Borromean windows of AAAAB and its parts, in Yukawa wells

Particles move in the three-dimensional continuum at zero total momentum, with H = Σkᵢpᵢ² + gΣxᵢⱼ v(rᵢⱼ), p = −i∇ and v(r) = −exp(−r)/r. Here k = ħ²/2m is 1 for A and 1/5 for B, and x is 1.7 for AA and 1 for AB. Like particles are bosons. For AAA, AAB, AAAA, AAAB and AAAAB, numbered as written, bound the critical g above which H has negative spectrum. Which can be bound while none of their parts is?

Bounds are rounded outwards (lower ones down, upper ones up), which can only narrow a proved window. The table's ratios come from the printed bounds, and are also rounded outwards.

Counting nodes at zero energy shows that p² + gv first binds at g₀ ∈ [1.6798, 1.6799]. So a pair binds at g₀(kᵢ + kⱼ)/x, which is in [1.976, 1.977] for AA and [2.015, 2.016] for AB.
If the kinetic energy T is at least Σaᵢⱼpᵢⱼ², with each pᵢⱼ conjugate to rᵢⱼ, then H ≥ 0 for g ≤ g₀ min(a/x). The naive shares (kᵢ + kⱼ)/(number of bodies − 1) drop each pair's overall motion, and Hall and Post's (kᵢ + kⱼ)(mᵢ + mⱼ)/Σm do not. Better still, take a simplex with squared edges Dᵢⱼ, put (Dⱼₗ − Dᵢₗ)/2Dᵢⱼ of each spectator's pₗ into pᵢⱼ, match T whenever pᵢ = −pⱼ and the rest vanish, and tune D until a is nearly proportional to x. Shares and their equations are exact rationals, used unrounded, and decimals of a/x are rounded down. In the other direction, a trial state has negative energy above g = ⟨T⟩/⟨−Σxv⟩.

AAA. For AA, the naive a/x = 10/17 gives 0.988, and Hall and Post's 0.7843 gives 1.317. A Gaussian with ⟨r²⟩ ≈ 4.05 has ⟨T⟩ ≤ 2.224 and ⟨Σxv⟩ ≤ −1.045, so its energy is negative from g = 2.129.

AAB. For AA and AB, the naive a/x = (10/17, 3/5) gives 0.988, and Hall and Post's (0.3361, 36/35) gives only 0.564. Edges D₁₂ = 25 and D₁₃ = 19 give p₁₂ = (p₁ − p₂)/2 and p₁₃ = (p₁ − p₃)/2 − (3/19)p₂. Matching needs
a₁₂ + 0.8657 a₁₃ ≈ 2
(1/4) a₁₂ + 1.1170 a₁₃ ≈ 1.2
so T ≈ 1.327 p₁₂² + 0.7772 (p₁₃² + p₂₃²). Now a/x ≥ (0.7806, 0.7772), and nothing binds up to 1.305. A Gaussian with ⟨r²⟩ ≈ (4.73, 3.65) has ⟨T⟩ ≤ 1.590 and ⟨Σxv⟩ ≤ −0.7522, so its energy is negative from g = 2.114.

AAAA. For AA, the naive a/x = 0.3921 gives 0.658, and Hall and Post's 10/17 gives 0.988. A Gaussian with ⟨r²⟩ ≈ 4.05 has ⟨T⟩ ≤ 3.336 and ⟨Σxv⟩ ≤ −2.091, so its energy is negative from g = 1.596.

AAAB. For AA and AB, the naive a/x = (0.3921, 2/5) gives 0.658, and Hall and Post's (5/17, 9/10) gives only 0.494. Edges D₁₂ = 47 and D₁₄ = 35 give p₁₂ = (p₁ − p₂)/2 and p₁₄ = (p₁ − p₄)/2 − (6/35)(p₂ + p₃). Matching needs
(3/2) a₁₂ + 0.9016 a₁₄ ≈ 2
(1/2) a₁₂ + 1.2159 a₁₄ ≈ 1.2
so T ≈ 0.9831 (p₁₂² + p₁₃² + p₂₃²) + 0.5826 (p₁₄² + p₂₄² + p₃₄²). Now a/x ≥ (0.5783, 0.5826), and nothing binds up to 0.971. A Gaussian with ⟨r²⟩ ≈ (4.56, 3.46) has ⟨T⟩ ≤ 2.592 and ⟨Σxv⟩ ≤ −1.645, so its energy is negative from g = 1.576.

AAAAB. For AA and AB, the naive a/x = (5/17, 3/10) gives 0.494, and Hall and Post's (0.2614, 4/5) gives only 0.439. Edges D₁₂ = 23 and D₁₅ = 17 give p₁₂ = (p₁ − p₂)/2 and p₁₅ = (p₁ − p₅)/2 − (3/17)(p₂ + p₃ + p₄). Matching needs
2 a₁₂ + 0.9152 a₁₅ ≈ 2
(3/4) a₁₂ + 1.3140 a₁₅ ≈ 1.2
so T ≈ 0.7879 (p₁₂² + p₁₃² + p₁₄² + p₂₃² + p₂₄² + p₃₄²) + 0.4635 (p₁₅² + p₂₅² + p₃₅² + p₄₅²). Now a/x ≥ (0.4634, 0.4635), and nothing binds up to 0.778. A Gaussian with ⟨r²⟩ ≈ (4.46, 3.35) has ⟨T⟩ ≤ 3.631 and ⟨Σxv⟩ ≤ −2.885, so its energy is negative from g = 1.259.

Sums of correlated Gaussians (their number and time in brackets) give upper bounds. The last column is the critical g relative to the g at which one of the cluster's pairs first binds, so it is at most 1.
cluster | critical g ≥ | ≤, small basis | ≤, large basis | ratio
AAA | 1.317 | 1.607 (8, 0.4 s) | 1.600 (32, 4.6 s) | [0.666, 0.810]
AAB | 1.305 | 1.618 (8, 0.2 s) | 1.594 (32, 1.5 s) | [0.660, 0.807]
AAAA | 0.988 | 1.300 (6, 1.4 s) | 1.293 (28, 27 s) | [0.499, 0.655]
AAAB | 0.971 | 1.299 (6, 0.3 s) | 1.278 (28, 7.3 s) | [0.491, 0.647]
AAAAB | 0.778 | 1.072 (6, 2.2 s) | 1.061 (28, 59 s) | [0.393, 0.537]
AAA is bound with no bound part for 1.600 < g ≤ 1.976. AAB is bound with no bound part for 1.594 < g ≤ 1.976. AAAA is bound with no bound part for 1.293 < g ≤ 1.317. AAAB is bound with no bound part for 1.278 < g ≤ 1.305. AAAAB has negative spectrum before any pair does, but AAAB is only excluded up to 0.971, so which of them binds first is undecided.